Band minimum with Rashba spin–orbit coupling and a Zeeman term, in a rectangular lattice with plane group pg

A spin-½ particle in the infinite plane has H = p² + 0.8 p₁σy − 0.8 p₂σx + 0.3 σz + V, where p₁ and p₂ are the components of −i∇ along ∇x and across it (on the side of ∇y), and

V = −0.6 C₁ + 0.3 C₂ + 0.3 C₃
C₁ = cos x
C₂ = sin x cos y
C₃ = sin 2x sin y

The coordinates are the phases bᵢ·r of the cell's reciprocal basis, so ∇² = ∂x² + 2∂y², with energies in units of ħ²b₁²/2m. Reciprocal vectors G = (h, j) have integer entries, and |G|² = h² + 2j². Bound its least energy E₁ over all Bloch vectors. Γ is the point k = 0.

Bounds are rounded outwards (lower ones down, upper ones up), and squared distances are rounded up. Percentages come from the printed numbers.

Term by term V ≥ −(0.6×1 + 0.3×1 + 0.3×1) = −1.2, and subdividing the cell proves V ≥ v = −0.823. First bound E₀, the least energy of p² + V, whose eigenfunction is positive and so fully symmetric.

function | t = p² | mean square
f₁ = 1 | 0 | 1
f₂ = cos x | 1 | 1/2
f₃ = sin x sin y | 3 | 1/4
f₄ = sin x cos y | 3 | 1/4
f₅ = cos 2x | 4 | 1/2
f₆ = sin 2x sin y | 6 | 1/4
f₇ = sin 2x cos y | 6 | 1/4
f₈ = sin 3x sin y | 11 | 1/4

C₁f₁ = f₂
C₂f₁ = f₄
C₃f₁ = f₆
Vf₁ = −0.6 f₂ + 0.3 f₄ + 0.3 f₆
C₁f₂ = (1/2) f₁ + (1/2) f₅
C₂f₂ = (1/2) f₇
C₃f₂ = (1/2) f₃ + (1/2) f₈
Vf₂ = −0.3 f₁ + 0.15 f₃ − 0.3 f₅ + 0.15 f₇ + 0.15 f₈

Orthogonal to f₁ and f₂, p² + V ≥ t + v ≥ 3 − 0.823 = 2.177. So E = −0.173 is a lower bound if the Schur complement of p² + V − E on f₁ and f₂ is nonnegative. Each other function lowers that by at most the product of its couplings over t + v − E, which leaves [[a, b], [b, c]], with
a = 0.173 − 0.0225/2.35 − 0.0225/5.35 ≥ 0.1592
c = 0.5865 − 0.005625/2.35 − 0.045/3.35 − 0.005625/5.35 − 0.005625/10.35 ≥ 0.569
b = −0.3
As a > 0 and ac ≥ b², E₀ ≥ −0.173. From above, f₁ + u f₂ has energy (−0.6 u + 0.5 u²)/(1 + 0.5 u²), and u = 0.52 gives E₀ ≤ −0.155. More functions give −0.1688 ≤ E₀ ≤ −0.1687.

Without V the least energy is min [p² − √(0.64 p² + 0.09)] = −0.300625, so E₁ ≥ −1.124. Multiplying the minimizing spinor plane wave by that eigenfunction gives E₁ ≤ E₀ − 0.300625 ≤ −0.469. Completing squares, H = (p₁ + 0.4σy)² + (p₂ − 0.4σx)² − 0.32 + 0.3σz + V. A gauge field, even a matrix one, can't bring the kinetic energy below that of the spinor's modulus, so this diamagnetic inequality gives E₁ ≥ E₀ − 0.32 − 0.3 ≥ −0.789. Or give a share s of p² to the spin terms and the rest to V, and add the two parts' least energies. These rows include the best of s = 0.1, 0.2, …, 0.9:

s | spin part ≥ | lattice part ≥ | E₁ ≥
0.4 | −0.457 | −0.244 | −0.701
0.6 | −0.352 | −0.306 | −0.658
0.8 | −0.313 | −0.404 | −0.717

V's symmetries, with the spin turned to match and time reversed for each reflection, leave 1/2 of the zone, a quadrilateral with corners X = (1/2, 0), X′ = (−1/2, 0), S = (1/2, 1/2) and S′ = (−1/2, 1/2). Keep 86 spinor waves, and use H ≥ p² − 0.8 |p| − 1.123 on the rest, with |p| ≥ |G| − max |k|, in a Schur complement at energy 0.8, to get a lower matrix. Cut the domain into cells, and let μ be the lower matrix's least eigenvalue at k, which is at most the lowest band there. For any point c, μ − |k − c|² is concave in k, so its least value at the corners bounds the whole cell. With rounded entries, eight triangles give E₁ ≥ −0.621:

corners | μ there | c | squared distance to c | least difference
(0, 0), X′, (0, 1/4) | −0.529, −0.538, −0.508 | (−0.26, 0.1) | 0.088, 0.078, 0.113 | −0.621
(0, 1/4), X′, (−1/2, 1/4) | −0.508, −0.538, −0.506 | (−0.27, 0.12) | 0.107, 0.082, 0.087 | −0.620
(0, 1/4), (−1/2, 1/4), S′ | −0.508, −0.506, −0.335 | (−0.25, 0.25) | 0.063, 0.063, 0.188 | −0.571
(0, 1/4), S, S′ | −0.508, −0.335, −0.335 | (0, 0.45) | 0.080, 0.255, 0.255 | −0.590
(1/4, 1/8), (0, 0), (0, 1/4) | −0.530, −0.529, −0.508 | (0.09, 0.1) | 0.027, 0.029, 0.054 | −0.562
X, (0, 0), (1/4, 1/8) | −0.538, −0.529, −0.530 | (0.26, 0) | 0.058, 0.068, 0.032 | −0.597
X, (1/2, 1/4), (0, 1/4) | −0.538, −0.506, −0.508 | (0.27, 0.12) | 0.082, 0.087, 0.107 | −0.620
(1/2, 1/4), S, (0, 1/4) | −0.506, −0.335, −0.508 | (0.25, 0.25) | 0.063, 0.188, 0.063 | −0.571

Ritz's value at about (−0.496, 0), found by the bisection below, gives E₁ ≤ −0.537019. The slack is the distance to the best upper bound, as a share of E₀ − E₁ ≈ 0.368. Now bisect the worst cell repeatedly, each half keeping its parent's bound if that is better. Here the corner values and distances aren't rounded.

method | E₁ ≥ | slack | time
diamagnetic | −0.789 | 68% | –
sharing, s = 0.6 | −0.658 | 33% | –
two triangles | −0.832 | 80% | 29 ms
eight triangles | −0.618 | 22% | 0.1 s
30 triangles | −0.553 | 4.3% | 0.4 s
120 triangles | −0.53734 | 0.087% | 1.6 s
500 triangles | −0.537021 | 0.00054% | 6.4 s

So −0.537021 ≤ E₁ ≤ −0.537019. At Γ the band is at least −0.5287, so the minimum isn't there. The spin terms gain between 1.22 and 1.23 times what they do without V. At other couplings:

spin–orbit terms times | E₀ − E₁ | without V | a near-best k
0.5 | [0.312, 0.313] | 0.300 | (0, 0)
1 | [0.368, 0.369] | 0.301 | (−0.50, 0)
1.5 | [0.555, 0.556] | 0.423 | (0.50, 0.29)